The 1sσ level of FBe¹²⁺ at R = 0.3 bohr

An electron in ℝ³ has H = −½Δ − 9/r_A − 4/r_B in atomic units, with A and B fixed 0.3 apart. In ξ = (r_A+r_B)/0.3 and η = (r_B−r_A)/0.3, 1sσ has axial angular momentum m = 0, no node in ξ and no node in η. We enclose the 1sσ eigenvalue E.

Bounds are rounded outwards (lower ones down, upper ones up). Gaps and percentages come from the printed numbers, unless stated otherwise.

At R = 0 the level is the 1s state of charge 13, at −169/2. At large R, 1sσ becomes A's n = 1 parabolic state with n₁ = 0, n₂ = 0, at −81/2. The multipole series −81/2 − 4/R estimates −53.83, without proof.

With E = −(200/9)p², 2r_Ar_B(H−E) splits into
X = −∂(ξ²−1)∂ + p²(ξ²−1) − 3.9ξ on ξ > 1 and Y = −∂(1−η²)∂ + p²(1−η²) − 1.5η on |η| < 1.
Let α be X's lowest eigenvalue, and β Y's lowest. Both grow with p, and they cancel at the p of 1sσ. So any p and λ with α ≥ λ ≥ −β prove E ≥ −(200/9)p², and the reverse inequalities prove the reverse.

For a lower bound take p = 1.575 and λ = −1, and put ν = 3.9/2p = 26/21 and x = 3.15(ξ−1). Expand in Laguerre functions, f = e^(−x/2) Σ cₖLₖ(x). X is the diagonal 6.3(k+1/2) − ν(ν−1) − 3.9, plus D†D with D = x d/dx + x/2 − 5/21. D†D is a sum of squares that link neighbouring k. Dropping the squares that reach k ≥ 2 can only lower X + 1. It leaves a diagonal tail ≥ 12.5 and this form, exact in the proof and rounded here:
−0.04478c₀² + 6.255c₁² + (0.2381c₀ + c₁)².
Gaussian elimination, here and below on the exact form, gives the pivots 0.0119 (c₀), 2.49 (c₁). Each negative one counts an eigenvalue under λ, and with no negative pivot, α ≥ −1.

On series Σ (2l+1)uₗPₗ(η) of Legendre polynomials, Y − 1 has the form Σ [(2l+1)(l²+l−2.5)uₗ² + 1.5(l+1)(uₗ−uₗ₊₁)² + 2.480625(l+1)(l+2)(uₗ−uₗ₊₂)²/(2l+3)]. Dropping the squares that reach l ≥ 4 leaves a tail ≥ 17.5 and this symmetric 4×4 band matrix:
l | diagonal | to l+1 | to l+2 | pivot
0 | 0.6538 | −1.5 | −1.654 | 0.654
1 | 5.977 | −3 | −2.977 | 2.54
2 | 26.65 | −4.5 | – | 4.26
3 | 73.98 | – | – | 33.9
With no negative pivot, β ≥ 1 and E ≥ −(200/9)(1.575)² ≥ −55.13.

For an upper bound keep every square, but set the coefficients with k ≥ 2 or l ≥ 4 to zero, which can only raise α and β. At p = 1.562, λ = −1.03 and ν = 975/781, X + 1.03 gives
−0.05610c₀² + 6.192c₁² + (0.2484c₀ + c₁)² + (−0.7516c₁)²,
which is about −0.21 at (c₀, c₁) = (21, −1), so α < −1.03. Y − 1.03 gives Σ [(2l+1)(l²+l−2.53)uₗ² + 1.5(l+1)(uₗ−uₗ₊₁)² + 2.439844(l+1)(l+2)(uₗ−uₗ₊₂)²/(2l+3)], which is about −3.9 at (u₀, u₁, u₂, u₃) = (50, 15, 4, 1). So β < 1.03 and E < −54.21.

Keeping N Laguerre and L Legendre terms, and tuning p, gives these bounds on E. The spreads are the distances between the two bounds on α, and on β, at the true p.
N | L | α spread | β spread | lower | upper | gap/(−E) | time
0 | 0 | – | – | −151 | none | – | 6 ms
2 | 2 | 0.0006 | 2 | −104 | −51 | 98% | 8 ms
2 | 4 | 0.0006 | 0.03 | −54.80 | −54.31 | 0.90% | 7 ms
2 | 6 | 0.0006 | 3×10⁻⁵ | −54.340 | −54.329 | 0.020% | 6 ms
3 | 6 | 2×10⁻⁵ | 3×10⁻⁵ | −54.33202 | −54.33112 | 0.0017% | 8 ms
4 | 8 | 1×10⁻⁶ | 9×10⁻⁹ | −54.331238 | −54.331214 | 4.4×10⁻⁵% | 8 ms
5 | 8 | 1×10⁻⁷ | 9×10⁻⁹ | −54.3312225 | −54.3312202 | 4.2×10⁻⁶% | 7 ms
The first row, with no squares, solves 2p + 1.95/p − 3.8025/p² = 5.4. With long cuts but one whole group of squares omitted, the bound is −96.7 without p²(1−η²) (78% too low), −70.2 without 1.5(1−η) (29% too low) and −55.11 without D†D (1.4% too low). The estimate −53.83 was 0.92% too high.

Uncertified, the eigenfunctions of X and Y for 1sσ have ⟨ξ⟩ = 1.341, ⟨ξ²⟩ = 1.913, ⟨η⟩ = 0.552 and ⟨η²⟩ = 0.492. So ⟨1/r_A⟩ = (20/3)(1.341 + 0.552)/(1.913 − 0.492) = 8.88, ⟨1/r_B⟩ = (20/3)(1.341 − 0.552)/(1.913 − 0.492) = 3.70. Their unrounded values give ⟨−½Δ⟩ = 40.4 and, by the virial theorem, dE/dR = 46.

Changing the number of ξ nodes from 0, cuts that reach a gap of 0.01% before rounding give:
level | ξ, η nodes | p | N | L | E
1sσ | 0, 0 | 1.6 | 3 | 6 | [−54.333, −54.331]
2sσ | 1, 0 | 0.86 | 4 | 5 | [−16.451, −16.449]
3sσ | 2, 0 | 0.60 | 6 | 5 | [−7.9021, −7.9017]
4sσ | 3, 0 | 0.46 | 10 | 4 | [−4.6316, −4.6314]
5sσ | 4, 0 | 0.37 | 18 | 4 | [−3.0403, −3.0402]
Written as −169/(2(n−δ)²), their midpoints have the quantum defects δ ≈ −0.247, −0.266, −0.270, −0.271 and −0.272.